Grand potential of free fermions on the face-centred cubic lattice with two types of bond at T = 1

The infinite face-centred cubic lattice has a site at each integer (r₁,r₂,r₃). Sites that differ by (0,1,0), (0,0,1), (1,−1,0) or (1,0,−1) share a bond of type 1, and those that differ by (1,0,0) or (0,1,−1) share a bond of type 2. Spinless fermions hop with the one-particle matrix h, whose elements are −3 on type 1 and −1 on type 2, at zero chemical potential. With Boltzmann's constant 1, bound W = −T ln 2 − Ω, where Ω is the grand potential per site.

Bounds are rounded outwards (lower ones down, upper ones up), and the gaps between them come from the printed numbers.

Over h's eigenvalues ε, Ω = ⟨ε⟩/2 − T⟨ln 2cosh(ε/2T)⟩. So W is the mean of g(x) = ln cosh((1/2)√x) over the spectrum of x = h². As a sum of T ln(1 + x/ν²) over Matsubara frequencies ν, g has derivatives of alternating sign. The largest absolute row sum of h is 28, so x ≤ 784.

Summing the squares in a row of hᵏ gives the diagonal of h²ᵏ.
h²: 8×3² + 4×1² = 76; h⁴: 76² + 6×36² + 4×20² + 8×18² + 8×12² + 8×9² + 16×6² + 4×1² = 20124; h⁶: 8×783² + 432² + 4×333² + 16×270² + 8×243² + 6×216² + 8×162² + 12×108² + 8×99² + 16×81² + 8×57² + 8×54² + 24×27² + 16×9² + 4×1² = 8055040.

For k = 0, 1, …, the moments mₖ = ⟨xᵏ⟩ begin 1, 76, 20124, 8055040, 3946035100, 2172478126896. The means of (784 − x)xᵏ begin 708, 39460, 7722176, 2369116260, 921213391504.

A Gauss, Radau or Lobatto rule replaces the spectrum by a few weighted nodes with the same moments up to order K, fixing none, one or both ends of x's range as nodes. The others are the roots of a polynomial that is orthogonal under the weight which vanishes at those ends. The rule integrates a Hermite interpolant of g, whose remainder has one sign, so rules with a node at 0 give lower bounds and the others upper bounds.
K = 1: Lobatto gives (177/196) g(0) + (19/196) g(784), so W ≥ 1.289.
   Gauss gives g(76), so W ≤ 3.666.
K = 2: Radau gives 0.7130 g(0) + 0.2870 g(5031/19), so W ≥ 2.136.
   Radau gives 0.97217 g(9865/177) + 0.027827 g(784) ≈ 2.956 + 0.370, so W ≤ 3.326.
K = 3: Lobatto gives 0.645869 g(0) + 0.342746 g(195.70) + 0.0113849 g(784) ≈ 0 + 2.160 + 0.151, so W ≥ 2.311.
   Gauss, from the roots of 3587x² − 1631404x + 51801916, gives 0.8921 g(34.35) + 0.107877 g(420.463) ≈ 1.9984 + 1.0312, so W ≤ 3.030.
K = 4: Radau, from the roots of x² − 665.03x + 70105, gives 0.5661 g(0) + 0.38666 g(131.37) + 0.04723 g(533.7) ≈ 0 + 1.9479 + 0.5128, so W ≥ 2.460.
   Radau, from the roots of x² − 351.03x + 8657.7, gives 0.8437 g(26.69) + 0.1503 g(324.3) + 0.006042 g(784) ≈ 1.5994 + 1.2491 + 0.0804, so W ≤ 2.929.

Gaps are relative to the last row's midpoint, W ≈ 2.70, and some odd K are skipped.
K | W ≥ | W ≤ | gap/W
5 | 2.526 | 2.846 | 12%
6 | 2.586 | 2.809 | 8.3%
7 | 2.616 | 2.775 | 5.9%
8 | 2.642 | 2.757 | 4.3%
10 | 2.671 | 2.733 | 2.3%
12 | 2.685 | 2.720 | 1.3%
14 | 2.693 | 2.713 | 0.74%
These rules and 14 exact moments took 0.2 s. The high-temperature series begins 19/2 − 1677/16 + 25172/9 − 479161405/4608 ≈ −101283, with growing terms. At K = 8, knowing only x ≤ 1568 gives W ≤ 2.768, and having no ceiling W ≤ 2.775, which multiply the gap by 1.1 and 1.2.

The derivatives of ½√x tanh(√x/2T) and of √x alternate too. At K = 14, the first gives the energy −3.260 ≤ ⟨H − μN⟩ ≤ −3.184 per site, hence for the entropy s = (⟨H − μN⟩ − Ω)/T, 0.126 ≤ s ≤ 0.223. The second gives −3.37 ≤ Ω ≤ −3.20 at T = 0.